Testing the harmonic approximation for a Coulomb potential with a 1/r³ core in three dimensions

(a) A particle in three dimensions has H = −∇² + V with V = 1/(2r³) − 8/r (ħ²/2m = 1). E₀ is its lowest energy with angular momentum ℓ = 1. Let C be the estimate of E₀ from the harmonic approximation at the minimum of V + 2/r², the effective potential of the reduced radial equation. Prove or refute the claim E₀ ≥ C.
(b) As in (a), with V = 4/r³ − 8/r.

Bounds are rounded outwards (lower ones down, upper ones up), and in the proof C is rounded towards E₀. Gaps and percentages come from the rounded numbers as printed.

(a) Writing ψ = rYf(r), with Y a spherical harmonic, makes f a radial function in 5 dimensions, with ∇²f = f″ + 4f′/r and weight r⁴.

With the centrifugal term, −8/r + 2/r² + 1/(2r³) has its least value −160/27 at r = 3/4, where its second derivative in r is 2048/81. So C = −160/27 + (32/9) = −64/27 > −2.371.

Take f = φ = √r·e^(−2r), so that f′/φ = 1/(2r) − 2. Averaging over the normalized φ², ⟨rⁿ⁺¹⟩/⟨rⁿ⟩ = (n + 6)/4, so ⟨1/r³⟩ = 16/15, ⟨1/r²⟩ = 4/5 and ⟨1/r⟩ = 4/5. Then
  kinetic = ⟨4 − 2/r + 1/(4r²)⟩ = 4 − 8/5 + 1/5 = 13/5
  potential = ⟨−8/r + 1/(2r³)⟩ = −32/5 + 8/15 = −88/15
and E₀ ≤ 13/5 − 88/15 = −49/15 < −3.266. That is less than C, so the claim is false.

A valid lower bound. For real W(r), integrating ‖f′ + Wf‖² by parts gives H = A†A + U, with A = d/dr + W and U = V + div W − W², where div W = W′ + 4W/r (it is enough to treat f that vanish near r = 0). As A†A ≥ 0, E₀ ≥ inf U, and a number lies under U if the difference can be written with no negative term. With W = b + a/r, U = −b² + (−2ab + 4b − 8)/r + (3a − a²)/r² + 1/(2r³), and inf U is largest near a = −0.308 and b = 1.85. For W = 11/6 − 1/(4r),
  div W = 22/(3r) − 3/(4r²) and W² = 121/36 − 11/(12r) + 1/(16r²)
  U = −121/36 + 1/(4r) − 13/(16r²) + 1/(2r³)
  r³(U + 55/16) = 11r³/144 + r²/4 − 13r/16 + 1/2 = (r − 1)²(11r/144 + 5/18) + (1/8)(r − 4/3)² ≥ 0
so E₀ ≥ −55/16 > −3.438.

So −3.438 ≤ E₀ ≤ −3.266, a gap of 5.2% of the binding energy. Numerically (uncertified) E₀ ≈ −3.2825. On the same scale the lower bound misses it by 4.7%, and the upper by 0.50%. C ≈ −2.3704 lies above the numerical E₀ by 28% of that scale.

(b) With the centrifugal term, −8/r + 2/r² + 4/r³ has its least value −88/27 at r = 3/2, where its second derivative in r is 320/81. So C = −88/27 + √(160/81) = 4√10/9 − 88/27 > −1.854.

Take f = φ = r^(3/2) e^(−3r/2), so that f′/φ = 3/(2r) − 3/2. Averaging over the normalized φ², ⟨rⁿ⁺¹⟩/⟨rⁿ⟩ = (n + 8)/3, so ⟨1/r³⟩ = 9/70, ⟨1/r²⟩ = 3/14 and ⟨1/r⟩ = 3/7. Then
  kinetic = ⟨9/4 − 9/(2r) + 9/(4r²)⟩ = 9/4 − 27/14 + 27/56 = 45/56
  potential = ⟨−8/r + 4/r³⟩ = −24/7 + 18/35 = −102/35
and E₀ ≤ 45/56 − 102/35 = −591/280 < −2.110. That is less than C, so the claim is false.

A valid lower bound. With W = b + a/r, U = −b² + (−2ab + 4b − 8)/r + (3a − a²)/r² + 4/r³, and inf U is largest near a = −1.11 and b = 1.50. For W = 3/2 − 1/r,
  div W = 6/r − 3/r² and W² = 9/4 − 3/r + 1/r²
  U = −9/4 + 1/r − 4/r² + 4/r³
  r³(U + 9/4) = r² − 4r + 4 = (r − 2)² ≥ 0
so E₀ ≥ −9/4 = −2.25.

So −2.250 ≤ E₀ ≤ −2.110, a gap of 6.6% of the binding energy. Numerically (uncertified) E₀ ≈ −2.1241. On the same scale the lower bound misses it by 5.9%, and the upper by 0.66%. C ≈ −1.8538 lies above the numerical E₀ by 13% of that scale.